29 electrons with spin and two valleys in a two-dimensional parabolic dot

N = 29 electrons with spin and two valleys have H = Σ½(pᵢ² + rᵢ²) + ΣV(rᵢⱼ) on ℝ², in oscillator units, with V = 0.25/r for each of 406 pair distances r. E is the ground-state energy.

Bounds are rounded outwards (lower ones down, upper ones up), and the constants in the tangent and Onsager bounds in the safe direction. Gaps come from the printed numbers.

Filling shells gives 4 × 1 + 8 × 2 + 12 × 3 + 5 × 4 = 76 for V = 0, of which 75 is internal. Keeping fractions x of the internal kinetic energy and y of the trap leaves 75√(xy).

Tangent: convexity in r² gives 1/r ≥ 3/(2 × 2.65) − r²/(2 × 2.65³). Over 406 pairs that uses 29 × 0.25/2.65³ ≤ 0.38959 of the trap, so E ≥ 1 + 75√0.61041 + 152.25/2.65, at least 117.04.

Pairs: give them 0.1 of the kinetic energy and 0.47 of the trap, as 0.2p²/29 + 0.47r²/58 + 0.25/r each. Its levels are certified to be at least 0.1635 if even and 0.1646 if odd, and the Young diagram [4⁷,1] allows the most even pairs, (406 − 49)/2 = 178.5. So E ≥ 1 + 75√(0.9 × 0.53) + 178.5 × 0.1635 + 227.5 × 0.1646 ≥ 119.43. Giving them everything, as Hall and Post do, yields 107.88.

Onsager: centre a countercharge 29 on the centre of mass, ρ = 0, with surface density ∝ √(3.35² − ρ²). In the plane its potential is at least 21.75π(1 − ρ²/22.445)/3.35, and its self-energy is 252.3π/3.35. Spreading each electron on a sphere of radius 3.35/√87 costs at most √87/3.35. As field energy is positive, ΣV + 0.454376 × ½Σρᵢ² ≥ 0.25 × (354.9061 − 80.7445) up to rounding, so E ≥ 1 + 75√0.545624 + 68.5404, at least 124.94.

From above, average the C(16, 5) determinants of least quanta at internal frequency Ω. By relative quanta q, with 1/r in units of √(πΩ/2):
q | pairs | ⟨1/r⟩ | product
0 | 1279/16 | 1 | 79.938
1 | 4485/32 | 1/2 | 70.078
2 | 2259/32 | 1/2 | 35.297
3 | 1225/16 | 3/8 | 28.711
4 | 195/8 | 3/8 | 9.141
5 | 425/32 | 5/16 | 4.150
6 | 35/32 | 5/16 | 0.342
The sum is 227.657, so the energy is 1 + 37.5(Ω + 1/Ω) + 71.331√Ω, and Ω = 0.68 gives E ≤ 140.47.

Relative to the shift 140.47 − 76, the gaps are 36% for the tangent, 33% for pairs and 24% for Onsager, so 124.94 ≤ E ≤ 140.47.

For other N:
N | free | tangent point | tangent bound | radius | Onsager | Ω | upper
14 | 26 | 2.2 | 36.99 | 2.85 | 37.40 | 0.73 | 43.49
28 | 72 | 2.6 | 110.59 | 3.35 | 117.75 | 0.68 | 132.62
30 | 80 | 2.65 | 123.59 | 3.4 | 132.23 | 0.68 | 148.44
58 | 210 | 3.15 | 350.81 | 4 | 393.11 | 0.63 | 430.05